Closed-walk bounds for the Γ-matrix Kitaev model on the pendant-spin quartz net, K = (1, 1)

Spins 3/2, each with five anticommuting Hermitian matrices Γ that square to 1, sit on the infinite quartz net with one extra site hanging from every site. Its 3D cell has six sites (A1 to A3, B1 to B3), and A2(−1,−1,0) is A2 shifted by (−1,−1,0) cells. Each cell's nine bonds form two symmetry classes:
class 1, K₁ = 1: A1–A2, A1–A2(−1,−1,0), A1–A3(0,0,1), A1–A3(0,−1,1), A2–A3, A2–A3(1,0,0) (making a connected net)
class 2, K₂ = 1: A1–B1, A2–B2, A3–B3 (to the pendant sites, making dimers)
A site uses a different Γ for each of its bonds in H = Σ K ΓᵢΓⱼ. Bound the ground-state energy per site, e, without assuming a flux sector.

Bounds are rounded outwards (lower ones down, upper ones up). Gaps come from the printed bounds.

Kitaev's mapping turns H into free Majorana fermions with conserved bond signs uᵢⱼ = −uⱼᵢ = ±1. For the best signs, e = −⟨|ε|⟩/2, averaged over the eigenvalues ε of Mᵢⱼ = iKuᵢⱼ. Row sums show |ε| ≤ 5. The moments μₙ = ⟨εⁿ⟩ count closed walks, and odd loops cancel against their reverses. Let w₁, w₂, w₃, w₄, w₅ be the mean product of iu around these loops, from −1 (π flux) to 1:
w₁: A1–A2–A3–A2(−1,0,0)–A1(0,1,0)–A3(0,0,1), three hexagons a cell
w₂: A1–A2–A3(1,0,0)–A1(1,1,−1)–A3(1,1,0)–A2(0,1,0)–A1(0,1,0)–A3(0,0,1), six octagons a cell
w₃: A1–A2–A1(1,1,0)–A2(1,1,0)–A3(1,1,0)–A2(0,1,0)–A1(0,1,0)–A3(0,0,1), six octagons a cell
w₄: A1–A2–A3–A1(0,1,−1)–A3(0,1,0)–A2(0,1,0)–A1(0,1,0)–A3(0,0,1), six octagons a cell
w₅: A1–A2–A3(1,0,0)–A2(1,0,0)–A1(1,0,0)–A2(0,−1,0)–A3(0,−1,0)–A2(−1,−1,0), three octagons a cell
With ΣK² = 5 at A1 and 1 at B1,
  μ₂ = 3
  μ₄ = 23
  μ₆ = 219 + 6w₁
  μ₈ = 2287 + 192w₁ + 16w₂ + 16w₃ + 16w₄ + 8w₅
  μ₁₀ = 25203 + 4080w₁ + 640w₂ + 640w₃ + 640w₄ + 320w₅ + 100v
where −1 ≤ v ≤ 1 averages the 30 further loops a cell that 10 steps can trace.

Cauchy–Schwarz gives e ≥ −√μ₂/2 ≥ −0.8661. An even polynomial that touches t = |ε| from above at 1 and 3 uses more:
  171 + 235t² − 23t⁴ + t⁶ − 384t = (t − 1)²(t − 3)²(19 + 8t + t²) ≥ 0.
Averaging gives 384⟨|ε|⟩ ≤ 566 + 6w₁, which is at most 572, at w₁ = 1. So e ≥ −143/192 > −0.7448.

For a trial sector, take u = 1 along each bond as listed, but −1 on A2–A3(1,0,0) and A1(0,1,0)–A3(0,0,1), repeated by (1,2,0), (1,0,0) and (0,0,1). Then w₁ = 1, w₂ = −1, w₃ = −1, w₄ = 1 and w₅ = −1, and this sector has μ₄ = 23 and μ₆ = 225. Hölder's inequality gives e ≤ −√(μ₂³/μ₄)/2 ≤ −0.5417, and polynomials under |ε| of degree 8, 12 and 32 give −0.6160, −0.6392 and −0.6857. An uncertified band sum is −0.6919.

Any even polynomial above |ε| on [0, 5] bounds e from below once every loop is given its worst flux. A linear program picks one of each degree, and Sturm's theorem checks it. The last two columns describe the uncertified optimum, and like the gap they use the loop relations.
degree | loop types | e ≥ | with loop relations | relative gap to −0.6857 | touches at t | w₁, w₂, w₃, w₄
2 | 0 | −0.8661 | −0.8661 | 26% | 1.7 | –
4 | 0 | −0.8174 | −0.8174 | 19% | 1.5, 5.0 | –
6 | 1 | −0.7425 | −0.7425 | 8.3% | 1.0, 3.2 | 1
8 | 5 | −0.7359 | −0.7344 | 7.1% | 0.9, 3.1, 5.0 | 1, −1, −1, 1
10 | 10 | −0.7124 | −0.7116 | 3.8% | 0.7, 2.5, 3.6 | 0.58, 0.15, 0.58, 0.15
12 | 52 | −0.7110 | −0.7089 | 3.4% | 0.7, 2.4, 3.5, 5.0 | 0.58, 0.08, 0.11, 0.55
14 | 223 | −0.7053 | −0.7035 | 2.6% | 0.6, 2.1, 3.1, 3.8 | 0.39, 0.39, 0.39, 0.39
Two loops of type 1 merge into one of type 4, whose sign is their product. That relation requires 2w₁ − w₄ ≤ 1. Without the relations, the optimum at degree 8 has w₁ = 1 and w₄ = −1, which makes the left side 3.

The best lower bound is the table's entry for degree 14 with loop relations, from a separate polynomial that isn't printed. So −0.7035 ≤ e ≤ −0.6857. The 0.0178 between the bounds is too wide for this energy argument to fix the sign of w₁, w₂ or w₃. Only w₁, w₂ and w₃ were tested in this way.